Using the spin of an open shell in a 2-RDM bound: H₅⁻ as a flat ring with equal angles and spacing 2.20 Å

H₅⁻, as a flat ring with equal angles and spacing 2.20 Å. We keep all 6 electrons, in 5 localized ROHF/6-31G orbitals of the triplet. Filled in the mean field: 1 = σ(H2–H3), 2 = σ(H4–H5). Half filled: 3 = s(H1), 4 = s(H2) + s(H5). Empty: 5 = s(H2) − s(H3) + s(H4) − s(H5).

H = Σ h_pq E_pq + ½ Σ (pq|rs)(E_pq E_rs − δ_qr E_ps), where E_pq = a_p†a_q + b_p†b_q, and a and b annihilate up and down electrons. Our bounds are for this finite model, defined by these rounded integrals, with h_pq = h_qp, (pq|rs) = (qp|rs) = (rs|pq) and all others zero. Repulsion integrals under 8 were replaced by their mean field. All energies are in millihartree.
h11 = −1307, h22 = −1307, h33 = −1267, h44 = −1227, h55 = −1192, h12 = −27, h13 = −15, h14 = −11, h15 = −1, h23 = −15, h24 = −11, h25 = 1, h34 = −51
(11|11) = 374, (11|22) = 204, (11|33) = 191, (11|44) = 276, (11|55) = 312, (22|22) = 374, (22|33) = 191, (22|44) = 276, (22|55) = 312, (33|33) = 631, (33|44) = 217, (33|55) = 175, (44|44) = 311, (44|55) = 277, (55|55) = 368
(12|12) = 25, (14|14) = 90, (15|15) = 96, (24|24) = 90, (25|25) = 96, (45|45) = 102
(11|12) = 9, (11|13) = −13, (11|14) = 28, (11|15) = −48, (11|24) = −47, (11|25) = −24, (11|45) = 88, (22|12) = 9, (22|14) = −47, (22|15) = 24, (22|23) = −13, (22|24) = 28, (22|25) = 48, (22|45) = −88, (33|12) = −19, (33|13) = 30, (33|14) = 24, (33|15) = 27, (33|23) = 30, (33|24) = 24, (33|25) = −27, (33|34) = −9, (44|12) = −23, (44|14) = 26, (44|15) = 32, (44|24) = 26, (44|25) = −32, (55|12) = 28, (55|13) = −12, (55|14) = −33, (55|15) = −40, (55|23) = −12, (55|24) = −33, (55|25) = 40
(12|14) = −28, (12|15) = −32, (12|24) = −28, (12|25) = 32, (13|15) = 8, (14|15) = 59, (14|24) = −27, (14|25) = −13, (14|45) = 52, (15|24) = 13, (15|25) = 8, (15|45) = −28, (23|25) = −8, (24|25) = −59, (24|45) = −52, (25|45) = −28

How cheaply can we narrow the window on the energy E of the lowest triplet, and how much comes from its spin alone? The variational 2-RDM (two-electron reduced density matrix) lower bound, or bootstrap, is a semidefinite program. Its unknowns are the one- and two-body moments (expectation values), and it minimizes ⟨H⟩ under conditions that the true state meets. The moments that it finds, the minimizer, need not be those of any state. They can be taken real, and averaged over spin rotations. For an open shell, averaging over rotations makes the program smaller but the bound weaker. We start with the sum rules ⟨N⟩ = 6, ⟨E_pq N⟩ = 6⟨E_pq⟩ and ⟨S²⟩ = 2, and with ⟨O†O⟩ ≥ 0 for every O that removes two electrons (the P condition), adds two (Q) or moves one (G). Our plan from the start is to take the state with Sz = S in place of the average over rotations. In the first step we compare that with some cheap conditions, and then we set a target for the gap. At each later step we try further conditions, going on to larger ones, up to a limit, if none gains much. We shortlist them by their results, and from that list keep the cheapest that meets the target, or else the cheapest that gains at least half as much as the best.

For orbital 1, say, α1 = a1†a1, β1 = b1†b1, α1′ = 1 − α1, n1 = E11, m1 = 2 − n1, q1 = n1 − 1, S1 is its spin, and s1 projects on single occupation. A configuration lists the number of electrons in each orbital. The upper bound comes from a trial state, here the lowest triplet eigenvector, at −4395.64. Its main configurations, with their weights rounded down, are 22110 76.3%, 21111 4.5%, 12111 4.5%, 20112 4.0%, 02112 4.0%, 20121 1.7%. Numbers are computed in floating point unless they are called proved. Proved bounds are rounded outwards. Unproved energies and gains can be off by 1 in their last digit, as we round them so that they add up. Working uses the printed numbers, an expectation value given without working uses the unrounded moments, and a 0 may be a small number rounded.

Step 1. P, Q and G give −4433.82, which leaves a gap of 38.18. We show a few of the moments, rounded, in units of 10⁻³. We mostly pick ones that differ a lot from the trial state's, or that a test below depends on.
moment | meaning | trial state | minimizer
S1·S4 | spin correlation of σ(H2–H3) and orbital 4 | −8 | 35
S1·S5 | spin correlation of σ(H2–H3) and orbital 5 | 11 | 41
S3·S4 | spin correlation of s(H1) and orbital 4 | 163 | −279
S3·S5 | spin correlation of s(H1) and orbital 5 | 31 | 80
S4·S5 | spin correlation of orbital 4 and orbital 5 | −41 | 73
E21 | an electron from σ(H2–H3) to σ(H4–H5) | 51 | 172
E43 | an electron from s(H1) to orbital 4 | 54 | 453
Against the trial state, the minimizer changes the terms of H that move no electrons by +18.2. Among the others, it saves most on moving an electron from s(H1) to orbital 4 (−46.1).

In this step we search separately for inequalities that involve the total spin, and reserve up to two numbered tests for them, even if other kinds of test promise more. To find the other numbered tests, we scan thousands of simple inequalities at the minimizer, and pick a few that it breaks, favouring short ones with a large estimated gain.

(1) Let T = S1 + S5, the spin of σ(H2–H3) and orbital 5, and R = S − T. They must couple to spin 1, so T·S = ½(S² + T² − R²) is 0 if T² = 0, and otherwise has these ranges: T² = ¾, −½ to 1; T² = 2, −1 to 2. So 4 T² − 3 T·S ≥ 0.
⟨T²⟩ = ⟨¾ s1 + ¾ s5 + 2 S1·S5⟩ = ¾(180) + ¾(334) + 2(41) = 467.5
⟨T·R⟩ = ⟨S1·S2 + S1·S3 + S1·S4 + S2·S5 + S3·S5 + S4·S5⟩ = 11 + 37 + 35 + 41 + 80 + 73 = 277
With T·S = T² + T·R, ⟨4 T² − 3 T·S⟩ = ⟨T² − 3 T·R⟩ = 467.5 − 3(277) = −363.5, which is impossible. The trial state gives 154. Mixing in 363.5/517.5 ≈ 70% of the trial state would repair it, so alone it can close at most that much of the gap.

(2) While orbital 5 holds one electron, the other orbitals have spin ½ or 3/2, to make 1 in all. Then S5·S = ½(S² + S5² − (S − S5)²) is 1 or −½. So S5·S ≤ s5.
⟨S5·S⟩ = ⟨¾ s5 + S1·S5 + S2·S5 + S3·S5 + S4·S5⟩ = ¾(334) + 41 + 41 + 80 + 73 = 485.5
⟨s5 − S5·S⟩ = 334 − 485.5 = −151.5, which is impossible. The trial state gives 21.6.

(3) While σ(H2–H3) holds one electron, the other orbitals have spin ½ or 3/2, to make 1 in all. Then S1·S = ½(S² + S1² − (S − S1)²) is 1 or −½. So S1·S ≤ s1.
⟨S1·S⟩ = ⟨¾ s1 + S1·S2 + S1·S3 + S1·S4 + S1·S5⟩ = ¾(180) + 11 + 37 + 35 + 41 = 259
⟨s1 − S1·S⟩ = 180 − 259 = −79, which is impossible. The trial state gives 1.2.

Erdahl's T2 condition is ⟨O†O + OO†⟩ ≥ 0 for any sum O of products of a creator followed by two annihilators. The three-body terms cancel. T2′ extends T2 by letting each of its two squares add its own single annihilators, on any of the same orbitals, to O. Braces limit O to some orbitals. Three sets in braces give the orbitals for each of O's three factors.
A condition's cost is its number of Lagrange multipliers: one for an equation or inequality, and r(r + 1)/2 for each spin block with r rows, which makes 1000 for P, Q and G. Its least eigenvalue is that of its matrix at the current minimizer, in the moments' units, with a row for each distinct product of operators. Its gain is the rise in the bound when we add it and solve again.
Instead of averaging over rotations, we can take the member |ψ⟩ of the multiplet with Sz = S. Its up and down moments are then separate unknowns, the sum rules say that N↑ − 4, N↓ − 2 and S₊ = Σ a_p†b_p annihilate it, and each block has one change in Sz instead of one spin.
To search for good orbitals for a type of condition, we estimate the gains of many choices, solve with up to three of the most promising, and list the best. Other candidates may just take the orbitals of a numbered test. In all we solve with 13 conditions, and list 8.
condition | cost | least eigenvalue | gain
(1) alone | 1 | – | 1.97
(3) alone | 1 | – | 1.25
(2) alone | 1 | – | 4.98
(2) for every choice of orbitals | 5 | – | 6.47
T2 on {1,2} | 39 | 9.4 | 0.00
T2′ on {1,5}†{3,4}{3,4} | 139 | −15 | 0.33
T2 on {1,3,4}†{5}{1,4,5} | 141 | −21 | 0.55
P, Q and G for Sz = S | 2795 | – | 29.17
Taking Sz = S gains most in this table, but we put a low cap on the others' cost. Adding all of T1 instead, as defined below, would gain 19.15 at a cost of 875. As planned, we take Sz = S from now on, and the gap falls to 9.01. We set a target of 1.

Step 2. The unit is now 10⁻⁴.
moment | meaning | trial state | minimizer
q3q4 | excess electrons in s(H1) times excess electrons in orbital 4 | −79 | −294
α3 − β3 | spin density of s(H1) | 9592 | 7648
α4 − β4 | spin density of orbital 4 | 8095 | 6231
S3·S4 | spin correlation of s(H1) and orbital 4 | 1627 | 341
E43 | an electron from s(H1) to orbital 4 | 539 | 1807

T1 is like T2, but for products of three annihilators.
(4) This tests the amplitude for moving an electron from σ(H2–H3) to orbital 4 with the T1 operators u = a3b3b4, v = b1a3b3 and w = b2a3b3, writing (u,v) for ⟨u†v + vu†⟩.
(u,u) = ⟨α3β3β4 + α3′β3′β4′⟩ = ⟨1 − α3 − β3 − β4 + α3β3 + α3β4 + β3β4⟩ = 10000 − 9215 − 1567 − 2291 + 830 + 2218 + 97 = 72
(v,v) = ⟨β1α3β3 + β1′α3′β3′⟩ = ⟨β1′ − β1′α3 − β1′β3 + α3β3⟩ = 2491 − 2084 − 977 + 830 = 260
(w,w) = ⟨β2α3β3 + β2′α3′β3′⟩ = ⟨β2′ − β2′α3 − β2′β3 + α3β3⟩ = 2491 − 2084 − 977 + 830 = 260
(u,v) = ⟨−b4†b1 + b4†b1α3 + b4†b1β3⟩ = −(−331) + (−406) + (−186) = −261
(u,w) = ⟨−b4†b2 + b4†b2α3 + b4†b2β3⟩ = −(−331) + (−406) + (−186) = −261
(v,w) = ⟨−b2†b1 + b2†b1α3 + b2†b1β3⟩ = −918 + 694 + 407 = 183
For O = 3u + v + w, (O,O) = 9(72) + 260 + 260 + 6(−261) + 6(−261) + 2(183) = −1598, which is impossible. The trial state gives 118.

Spin-resolved P, Q and G count only the part of O|ψ⟩ whose spin equals its Sz = M ≥ 0. With O′ = [S₊, O] and O″ = [S₊, O′], its squared norm is ⟨O†O⟩ − ⟨O′†O′⟩/(2M + 2) + ⟨O″†O″⟩/(2(2M + 2)(2M + 3)). A triangle inequality says that the probabilities of an occupation pattern on three spin orbitals and of its opposite have a nonnegative sum.
We solve with 12 conditions, and list 9.
condition | cost | least eigenvalue | gain
(4) with any coefficients | 6 | −156 | 0.30
T1 on {3}{3}{1,2,4} | 12 | −156 | 0.30
T1 on {1,4,5} | 92 | −220 | 0.41
T2 on {1,2} | 116 | 174 | 0.00
T1 on {4,5}{1,4,5}{2,4,5} | 362 | −514 | 7.11
spin-resolved Q | 435 | 0 | 0.00
spin-resolved P | 435 | 0 | 0.00
all triangle inequalities | 480 | −35 | 0.02
spin-resolved G | 1925 | −16 | 0.19
We keep T1 on {4,5}{1,4,5}{2,4,5}, and the gap falls to 1.90.

Step 3.
moment | meaning | trial state | minimizer
s4 | orbital 4 singly occupied | 9371 | 8618
m1q3 | holes in σ(H2–H3) times excess electrons in s(H1) | 23 | 332
α3 − β3 | spin density of s(H1) | 9592 | 8830
α4 − β4 | spin density of orbital 4 | 8095 | 7259
E43 | an electron from s(H1) to orbital 4 | 539 | 1142

(5) This tests the amplitude for moving an electron from σ(H2–H3) to σ(H4–H5) with the T1 operators u = b1a3b3, v = b2a3b3, w = a3b3b5 and x = b3b4a5.
(u,u) = ⟨β1α3β3 + β1′α3′β3′⟩ = ⟨β1′ − β1′α3 − β1′β3 + α3β3⟩ = 138
(v,v) = ⟨β2α3β3 + β2′α3′β3′⟩ = ⟨β2′ − β2′α3 − β2′β3 + α3β3⟩ = 138
(w,w) = ⟨α3β3β5 + α3′β3′β5′⟩ = ⟨1 − α3 − β3 − β5 + α3β3 + α3β5 + β3β5⟩ = 220
(x,x) = ⟨β3β4α5 + β3′β4′α5′⟩ = ⟨1 − β3 − β4 − α5 + β3β4 + β3α5 + β4α5⟩ = 6704
(u,v) = ⟨−b2†b1 + b2†b1α3 + b2†b1β3⟩ = 119
(u,w) = ⟨−b5†b1 + b5†b1α3 + b5†b1β3⟩ = −80
(u,x) = ⟨a5†b4†b1a3⟩ = 401
(v,w) = ⟨−b5†b2 + b5†b2α3 + b5†b2β3⟩ = 80
(v,x) = ⟨a5†b4†b2a3⟩ = −401
(w,x) = ⟨a5†b4†b5a3⟩ = −58
For O = 9u − 9v + 5w − x, (O,O) = 81(138) + 81(138) + 25(220) + 6704 − 162(119) + 90(−80) − 18(401) − 90(80) + 18(−401) − 10(−58) = −12974, which is impossible. The trial state gives 3526. So alone it can close at most 12974/16500 ≈ 79% of the gap.

We can ask that a few orbitals have a positive reduced density matrix, with only the electron numbers and spins that the other orbitals can complete. Its higher moments are new unknowns, shared with any other condition on those orbitals.
We solve with 13 conditions, and list 10.
condition | cost | least eigenvalue | gain
(5) alone | 1 | – | 0.16
(5) with any coefficients | 10 | −69 | 0.17
T1 on {1,2,5} | 92 | −50 | 0.05
T2 on {1,2} | 116 | 152 | 0.00
T1 on {3}{2,3}{1,2,5} | 116 | −61 | 0.14
spin-resolved P | 435 | 0 | 0.00
spin-resolved Q | 435 | −33 | 0.00
density matrices of {1,2,3}, {1,2,4}, {1,2,5} and {1,3,4} | 436 | – | 0.40
T1 on {1,2,4,5} | 620 | −228 | 1.40
spin-resolved G | 1925 | −7.9 | 0.06
We keep T1 on {1,2,4,5}, and the gap falls to 0.50.

That meets the target. All three spin-resolved conditions, in place of our additions, would leave 8.82. Leaving out each addition in turn would lose 0.00 and 1.40. So T1 on {4,5}{1,4,5}{2,4,5}, the costliest that the target can spare, could now be dropped, which would save 362 and leave a gap of 0.50. For comparison, P, Q and G for Sz = S would leave 0.00 with all of T1 at a cost of 2660, or 0.39 with all of T2′ at a cost of 36960.

For the conditions that we kept, the Lagrange multipliers write H as a constant plus terms with nonnegative expectation values (a sum-of-squares certificate, too long to print). Rounding them and the trial state, checking in exact arithmetic and rounding the result outwards proves −4396.15 ≤ E ≤ −4395.64.
Evaluating the certificate in the trial state shows where the remaining gap is, rounded so as to add up: 0.03 in P, 0.08 in Q, 0.15 in G and 0.24 in T1 on {1,2,4,5}. The other condition has under 0.01.